A donor in a square quantum well in a strong magnetic field

A unit charge sits at the origin, and the electron is kept to −0.5 < z < 1.5 by hard walls, with no image forces. In effective atomic units the nonrelativistic electron has H = ½(p + A)² − 100 − 1/r, with A = 100(−y, x, 0), so B = 200, and the lowest Landau level is at 0. In the 3D continuum, enclose E, the second level with L_z = −1.

Bounds, including those on constants and percentages, are rounded outwards (lower ones down, upper ones up), as are the least and greatest depths. Gaps and percentages come from the printed numbers.

Binding is measured from the empty well's second level, ½π² ≈ 4.934802.

The Landau level n costs 200n. Let Vₙ(z) be the attraction's element between levels 0 and n. A unit charge at the origin has V₀ = 10·[(1 − 2ζ²)g + 2ζ]/2, with ζ = 10·|z| and g = √π exp(ζ²) erfc ζ. That peaks at ½√(100π) ≤ 8.87, where (Vₙ/V₀)² = 1/8, 3/64 and 25/1024 for n = 1, 2, 3, and falls as 1/|z| − 0.01/|z|³. On n ≥ 1, a computed matrix norm gives 1/r ≤ 0.73n√B, so the attraction and E use at most 0.73/√200 + 4.9349/200 ≤ 0.077 of those levels' cost. Completing the square on them puts E between the second levels of the 1D wells V₀ and
  W = V₀ + Y/0.923,  Y = Σ Vₙχₙ over all n ≥ 1.
Freezing z gives χₙ = Vₙ/(200n), and Schur's test allows the smoothed χₙ = (200n + ½p_z²)⁻¹Vₙ, taken on the whole line. The table's Y is summed from unrounded Vₙ.
z | axial attraction | V₀ | V₁ | V₂ | frozen Y | smoothed Y
0 | ∞ | 8.86 | 3.13 | 1.9 | 0.066 | 0.048
0.025 | 40.0 | 8.47 | 2.77 | 1.6 | 0.048 | 0.039
0.05 | 20.0 | 7.73 | 2.17 | 1.1 | 0.028 | 0.025
0.1 | 10.0 | 6.21 | 1.23 | 0.46 | 0.0082 | 0.0092
0.2 | 5.00 | 4.16 | 0.422 | 0.091 | 9.1e-4 | 0.0012
0.5 | 2.00 | 1.93 | 0.0480 | 0.0029 | 1.2e-5 | 1.3e-5

The nodes of u″ = −q²u, q² = 2(depth + ε), count the levels below ε. Take ε = 1.91 with the frozen W's greatest depth in each step, and ε = 2.46 with V₀'s least. Start from u(−0.5) = 0, and carry q and u′/u unrounded.
z | greatest | q | final u′/u | least | q | final u′/u
−0.5 to −0.27 | 3.32 | 3.23 | 3.51 | 1.92 | 2.96 | 3.65
−0.27 to −0.19 | 4.32 | 3.53 | 1.93 | 3.3 | 3.39 | 2.08
−0.19 to −0.13 | 5.47 | 3.84 | 0.922 | 4.3 | 3.68 | 1.12
−0.13 to −0.09 | 6.51 | 4.10 | 0.233 | 5.44 | 3.97 | 0.460
−0.09 to −0.04 | 8.09 | 4.47 | −0.774 | 6.48 | 4.23 | −0.438
−0.04 to 0.01 | 8.94 | 4.66 | −1.96 | 8.03 | 4.58 | −1.54
0.01 to 0.06 | 8.86 | 4.64 | −3.39 | 7.4 | 4.44 | −2.76
0.06 to 0.12 | 7.44 | 4.32 | −5.73 | 5.68 | 4.03 | −4.52
0.12 to 0.3 | 5.71 | 3.90 | 37.1 (after a node) | 3.02 | 3.31 | −90.4
0.3 to 0.5 | 3.04 | 3.15 | 3.63 | 1.92 | 2.96 | 4.73 (after a node)
0.5 to 0.66 | 1.93 | 2.77 | 1.43 | 1.48 | 2.81 | 1.86
0.66 to 0.77 | 1.49 | 2.61 | 0.567 | 1.27 | 2.73 | 0.840
0.77 to 0.9 | 1.29 | 2.53 | −0.276 | 1.09 | 2.66 | −0.110
0.9 to 1.1 | 1.11 | 2.46 | −1.69 | 0.9 | 2.59 | −1.63
1.1 to 1.5 | 0.904 | 2.37 | −1160 | 0.663 | 2.50 | 399 (after a node)
With 1 and 2 nodes, 1.91 ≤ E ≤ 2.46.

With fine steps, and χ₁ to χ_N smoothed and used in the trial f(z)(|0⟩ + Σχₙ|n⟩):
N | lower | upper | gap/binding | seconds
0 | 2.1695 | 2.1736 | 0.15% | 0.2
1 | 2.1699 | 2.1711 | 0.043% | 0.2
3 | 2.16999 | 2.17055 | 0.020% | 0.2
10 | 2.17000 | 2.17046 | 0.017% | 0.2
40 | 2.17000 | 2.17046 | 0.017% | 0.2
Relative gaps use the electron's binding energy at the best upper bound, 2.764342. The adiabatic approximation, which keeps V₀ alone, has its level between 2.17340 and 2.17353. So the fine steps account for a gap of at most 0.0048%, and that approximation misses between 0.10% and 0.13% of the binding.

The adiabatic state has ⟨V₀⟩ ≈ 2.25, ⟨z⟩ ≈ 0.66 and √⟨z²⟩ ≈ 0.803 (uncertified), and rms distance from the axis √(4/200) ≈ 0.141.

Varying B:
B | lower | upper
200 | 2.17000 | 2.17046
600 | 1.75962 | 1.75984
1400 | 1.52472 | 1.52490
3000 | 1.36391 | 1.36408
6000 | 1.24946 | 1.24963